SU(2) electrons at fillings 2/5, 3/5 and 5/3 of the n = 2 Landau level, with Yukawa repulsion

Electrons with two degenerate flavours on the infinite plane are confined to the n = 2 Landau level, with ν particles per flux quantum. Lengths are in magnetic lengths ℓ, and energies in e²/ℓ. The pair potential is v(r) = exp(−r)/r, with transform v̂(k) = 2π/√(k² + 1). The level's form factor is F = 1 − x + (1/8)x², with x = k². We bound ε, the least interaction energy per particle less the uniform mean field, over all flavour states, in this projected model.

Bounds are rounded outwards: lower ones and their terms down, and upper ones (the trial states' energies) up. Gaps and percentages come from the printed numbers.

The guiding centres Rⱼ have a structure factor s = ⟨|Σⱼ exp(ik·Rⱼ)|²⟩/N ≥ 0, averaged over angles and without the mean density's peak. Write x = k² and [f] = ∫s f exp(−x/2) dx. A particle has on average aₘ = 2ν − 2(−1)ᵐ + [Lₘ] ≥ 0 partners of relative angular momentum m, with Laguerre's Lₘ(x). Swapping a pair's flavours gives −(−1)ᵐ, so the SU(2) generators' structure factor, also nonnegative, has moments [Lₘ]′ = 3 − (3/2)aₘ for even m and −3 + (1/2)aₘ for odd m. Pairs of holes can't be negative in number either, so aₘ ≥ 12 − 12/ν for odd m and 4 − 4/ν for even m. With U = (1 − x + (1/8)x²)² v̂/(4π), ε = ε₀ + [U]/2, where ε₀ = −½∫U exp(−x/2) dx = −0.205360, rounded down. Since s ≥ 0, any W ≤ U has [W] ≤ [U], and any Y ≥ 0 has [Y] ≥ 0. A certificate is a W whose moment the constraints bound from below. Interval arithmetic proves each inequality for all x > 0.

ν = 2/5.
W = 0.06175L₀ + 0.0379L₂ + 0.0063L₃ + 0.0543L₄ + 0.0068L₅ = 0.16705 − 0.3459x + 0.4506x²/2 − 0.2915x³/6 + 0.0883x⁴/24 − 0.0068x⁵/120 ≤ U
Y = 0.0001L₀ ≥ 0

x | 0.5 | 1.2 | 2.4 | 4 | 7 | 9.6 | 15.4
U | 0.1152 | 0.0001 | 0.1254 | 0.2236 | 0.0028 | 1.309 | 28.69
W | 0.0446 | −0.0001 | 0.0806 | 0.1628 | 0.0026 | 1.255 | 28.68
Y | 0.0001 | 0.0001 | 0.0001 | 0.0001 | 0.0001 | 0.0001 | 0.0001

So [W] − [Y]′ = 0.2814 − 0.3341ν + 0.0619a₀ + 0.0379a₂ + 0.0063a₃ + 0.0543a₄ + 0.0068a₅, and ε ≥ −0.20536 + 0.07388 = −0.13148.

ν = 3/5.
W = 0.0504L₀ + 0.03255L₂ + 0.0495L₄ + 0.0047L₅ = 0.13715 − 0.2866x + 0.37655x²/2 − 0.245x³/6 + 0.073x⁴/24 − 0.0047x⁵/120 ≤ U
Y = 0.0002L₀ + 0.0001L₂ = 0.0003 − 0.0002x + 0.0001x²/2 ≥ 0

x | 0.5 | 1.2 | 2.4 | 4 | 7.6 | 9.6 | 19
U | 0.1152 | 0.0001 | 0.1254 | 0.2236 | 0.0655 | 1.309 | 82.26
W | 0.0360 | −4×10⁻⁶ | 0.0671 | 0.1284 | 0.0635 | 1.251 | 82.00
Y | 0.0002 | 0.0001 | 0.0001 | 0.0003 | 0.0017 | 0.0030 | 0.0146

So [W] − [Y]′ = 0.2546 − 0.2743ν + 0.0507a₀ + 0.0327a₂ + 0.0495a₄ + 0.0047a₅, and ε ≥ −0.20536 + 0.04501 = −0.16035.

ν = 5/3.
W = 0.0695L₀ + 0.041L₂ + 0.012L₃ + 0.058L₄ + 0.009L₅ = 0.1895 − 0.395x + 0.515x²/2 − 0.334x³/6 + 0.103x⁴/24 − 0.009x⁵/120 ≤ U
Y = 0.001L₀ ≥ 0

x | 0.5 | 1.2 | 2.4 | 4 | 6.2 | 9.6 | 14.3
U | 0.1152 | 0.0001 | 0.1254 | 0.2236 | 0.0291 | 1.309 | 19.22
W | 0.0497 | −0.0012 | 0.0916 | 0.1887 | 0.0263 | 1.214 | 19.03
Y | 0.0010 | 0.0010 | 0.0010 | 0.0010 | 0.0010 | 0.0010 | 0.0010

So [W] − [Y]′ ≥ 0.033133 + 0.071(a₀ − 8/5) + 0.041(a₂ − 8/5) + 0.012(a₃ − 24/5) + 0.058(a₄ − 8/5) + 0.009(a₅ − 24/5), and ε ≥ −0.205360 + 0.016566 = −0.188794.

Upper bounds come from Hartree–Fock states with full flavours and one partly filled. Uniform occupation f of a flavour gives its particles fε₀.

State | ν = 2/5 | ν = 3/5 | ν = 5/3
uniform occupation | −0.0821 | −0.1232 | −0.17797
stripes | −0.1095 (period 6.1) | −0.1414 (period 6.1) | −0.18365 (period 6.1)
triangular Wigner crystal | −0.0916 | −0.1295 (of holes) | −0.18058 (of holes)
triangular crystal of 2-particle bubbles | −0.1070 | −0.1398 (of holes) | −0.18430 (of holes)
triangular crystal of 3-particle bubbles | −0.1102 | −0.1419 (of holes) | −0.18374 (of holes)
triangular crystal of 4-particle bubbles | −0.1041 | −0.1378 (of holes) | −0.18136 (of holes)

Optimized lower bounds follow, first from the pair constraints up to a given m, and last with one group of them left out.

Constraints | ν = 2/5 | ν = 3/5 | ν = 5/3 | Time
s ≥ 0 alone | −0.2054 | −0.2054 | −0.20536 | –
m ≤ 1 | −0.2054 | −0.2054 | −0.20536 | 0.1 s
m ≤ 3 | −0.2054 | −0.2054 | −0.20536 | 0.1 s
m ≤ 5 | −0.1312 | −0.1597 | −0.18813 | 0.09 s
m ≤ 7 | −0.1310 | −0.1597 | −0.18772 | 0.1 s
m ≤ 11 | −0.1307 | −0.1596 | −0.18772 | 0.2 s
m ≤ 15 | −0.1307 | −0.1596 | −0.18770 | 0.3 s
m ≤ 19 | −0.1307 | −0.1595 | −0.18769 | 0.4 s
m ≤ 19 without aₘ ≥ 0 | −0.2054 | −0.2054 | −0.18769 | –
m ≤ 19 without the flavour channel | −0.1307 | −0.1595 | −0.18771 | –
m ≤ 19 without hole pairs | – | – | −0.20536 | –

With gaps relative to the best trial energy:
At ν = 2/5, −0.1307 ≤ ε ≤ −0.1102 (19%); at maximal polarization, the pair constraints of the one partly filled flavour give ε ≥ −0.1306.
At ν = 3/5, −0.1595 ≤ ε ≤ −0.1419 (12%); at maximal polarization, the pair constraints of the one partly filled flavour give ε ≥ −0.1555.
At ν = 5/3, −0.18769 ≤ ε ≤ −0.18430 (1.8%); at maximal polarization, the pair constraints of the one partly filled flavour give ε ≥ −0.18759.

The first amplitudes at the relaxations' optima are uncertified, and 0 means under 0.0005.

m | 0 | 1 | 2 | 3 | 4 | 5 | 6 | 7
pseudopotential Vₘ | 0.151 | 0.0492 | 0.0848 | 0.0490 | 0.0896 | 0.0319 | 0.0165 | 0.00956
ν = 2/5: aₘ with pair constraints | 0 | 1.69 | 0 | 0 | 0 | 0 | 0 | 3.96
in the best trial state | 0 | 1.54 | 0 | 0.87 | 0 | 1.00 | 0 | 1.50
ν = 3/5: aₘ with pair constraints | 0 | 2.53 | 0 | 1.32 | 0 | 0 | 3.22 | 2.35
in the best trial state | 0 | 2.36 | 0 | 1.91 | 0 | 2.00 | 0 | 2.34
ν = 5/3: aₘ with pair constraints | 1.60 | 5.04 | 1.60 | 4.80 | 1.60 | 4.80 | 1.60 | 4.83